A one-dimensional complex A₃B₂ with contact forces

The real line holds three bosons A of mass 2 and charge −1 and two bosons B of mass 1 and charge 4. H = Σpᵢ²/2mᵢ + Σgᵢⱼδ(xᵢ − xⱼ) over ten pairs (ħ = 1), with the charges' products g(AA) = 1, g(AB) = −4 and g(BB) = 16. Is A₃B₂ stable, and where is the bottom E of its spectrum?

Decimal bounds, including those on the margin of stability, are rounded outwards (lower ones down, upper ones up). Percentages come from the printed bounds.

A pair of reduced mass μ has the cusp exp(−κ|x|), with κ = −μg: κ(AA) = −1 × 1 = −1, κ(AB) = 4 × 2/3 = 8/3 and κ(BB) = −16 × 1/2 = −8. So AB is bound at −½ × 8/3 × 4 = −16/3.

Hall–Post: the internal kinetic energy is the sum of the pairs' relative ones with weights (mᵢ + mⱼ)/8, and each weight divides that pair's energy. Dropping the AA and BB repulsion leaves E ≥ −6 × (16/3)/(3/8) = −256/3 ≥ −85.3334.

Barta: E is at least the least Hψ/ψ of any positive ψ. The product ψ of the ten cusps cancels every δ, and decays in each gap at the rate a = Σκ of the pairs spanning it. With vᵢ = −∂ᵢ ln ψ/mᵢ, the six orderings up to reflection have
ordering | a | v | Hψ/ψ = −Σ½mv²
AAABB | 10/3, 26/3, 16, 0 | −5/3, −8/3, −11/3, 16, 0 | −25/9 − 64/9 − 121/9 − 128 = −454/3
AABAB | 10/3, 26/3, −2, 0 | −5/3, −8/3, 32/3, −1, 0 | −25/9 − 64/9 − 512/9 − 1 = −610/9
AABBA | 10/3, 26/3, −2, 10/3 | −5/3, −8/3, 32/3, −16/3, 5/3 | −25/9 − 64/9 − 512/9 − 128/9 − 25/9 = −754/9
ABAAB | 10/3, −2, −2, 0 | −5/3, 16/3, 0, −1, 0 | −25/9 − 128/9 − 1 = −18
ABABA | 10/3, −2, −2, 10/3 | −5/3, 16/3, 0, −16/3, 5/3 | −25/9 − 128/9 − 128/9 − 25/9 = −34
BAAAB | 0, −2, −2, 0 | 0, 1, 0, −1, 0 | −1 − 1 = −2
The least value, in AAABB, proves E ≥ −454/3 ≥ −151.3334. The rate between AB and A₂B is −2, so ψ is not normalizable and is no trial state.

The v need not be a gradient. Squaring ∂ᵢ + mᵢvᵢ proves E ≥ −max Σ½mv² whenever the separation speeds of two neighbours, before and after their exchange, add up to at least −2g: −2 for AA, 8 for AB and −32 for BB. The optimum rounds to this, with v reversed and negated in mirror images.
ordering | v | Σ½mv²
AAABB | −0.11, −1.11, −2.11, 6.65, 0 | 27.80755
AABAB | −1.98, −2.98, 2.34, 1.58, 4.42 | 27.8032
AABBA | −0.86, −1.86, 5.43, −3.44, 1.72 | 27.81685
ABAAB | −3.37, −1.45, 1.23, 0.23, 5.25 | 27.7552
ABABA | −3.69, −0.71, 0, 0.71, 3.69 | 27.7363
BAAAB | −5.08, 1, 0, −1, 5.08 | 27.8064
In AABBA, for instance, AA has 2 × (−1) = −2, AB has 7.29 + 0.71 = 8 with ABABA, BB has 2 × (−8.87) = −17.74 and BA has 5.16 + 2.84 = 8 with AABAB. Hence E ≥ −27.81685.

For an upper bound, let the rate in a gap depend freely on the two groups that it separates: a = 4.1 for A–A₂B₂, 3.6 for B–A₃B, 8.2 for A₂–AB₂, 2.8 for AB–A₂B and 12.9 for B₂–A₃.
ordering | probability, rounded to sum to 1 | v | Σ½mv² | contacts Σga
AAABB | 0.0272 | −2.05, −2.05, −2.35, 9.3, 3.6 | 63.65 | 4.1 + 8.2 − 51.6 + 57.6 = 18.3
AABAB | 0.1254 | −2.05, −2.05, 5.4, −0.4, 3.6 | 29.63 | 4.1 − 32.8 − 11.2 − 14.4 = −54.3
AABBA | 0.1101 | −2.05, −2.05, 5.4, −1.3, 2.05 | 28.03 | 4.1 − 32.8 + 44.8 − 16.4 = −0.3
ABAAB | 0.3671 | −2.05, 1.3, 0, −0.4, 3.6 | 11.69 | −16.4 − 11.2 + 2.8 − 14.4 = −39.2
ABABA | 0.1612 | −2.05, 1.3, 0, −1.3, 2.05 | 10.10 | −16.4 − 11.2 − 11.2 − 16.4 = −55.2
BAAAB | 0.2090 | −3.6, 0.4, 0, −0.4, 3.6 | 13.28 | −14.4 + 2.8 + 2.8 − 14.4 = −23.2
The unrounded entries give E ≤ −17.2550, and sums of 3, 8 and 24 such functions, with identical particles told apart and then symmetrized, give −17.6821, −19.1160 and −19.5331 (5.7 s).

Against E ≤ −19.5331, relative gaps are 337% for Hall–Post, 675% for Barta and 42% for the unrounded v, whose bound is −27.7927 (10 ms). Dropping the AA repulsion lowers that to −32.688. Dropping the BB repulsion lowers that to −39.350. Uncertified, the optimum's multipliers (and the trial state) give probability 0.206 (0.330) to ABAAB, 0.170 (0.198) to AABAB and 0.137 (0.165) to BAAAB, the trial state's three likeliest orderings, while ⟨δ⟩ is 1.20 (1.30) for AA, 2.47 (1.99) for AB and under 0.01 (0.30) for BB.

The same bound on the fragments gives thresholds of at least −18.1388 for A + A₂B₂, at least −16.5891 for B + A₃B, at least −16.4230 for AB + A₂B, at least −8.5744 for A₂ + AB₂ and 0 for B₂ + A₃. So A₃B₂ is stable, by at least 1.3943, or about 7.1% of |E|.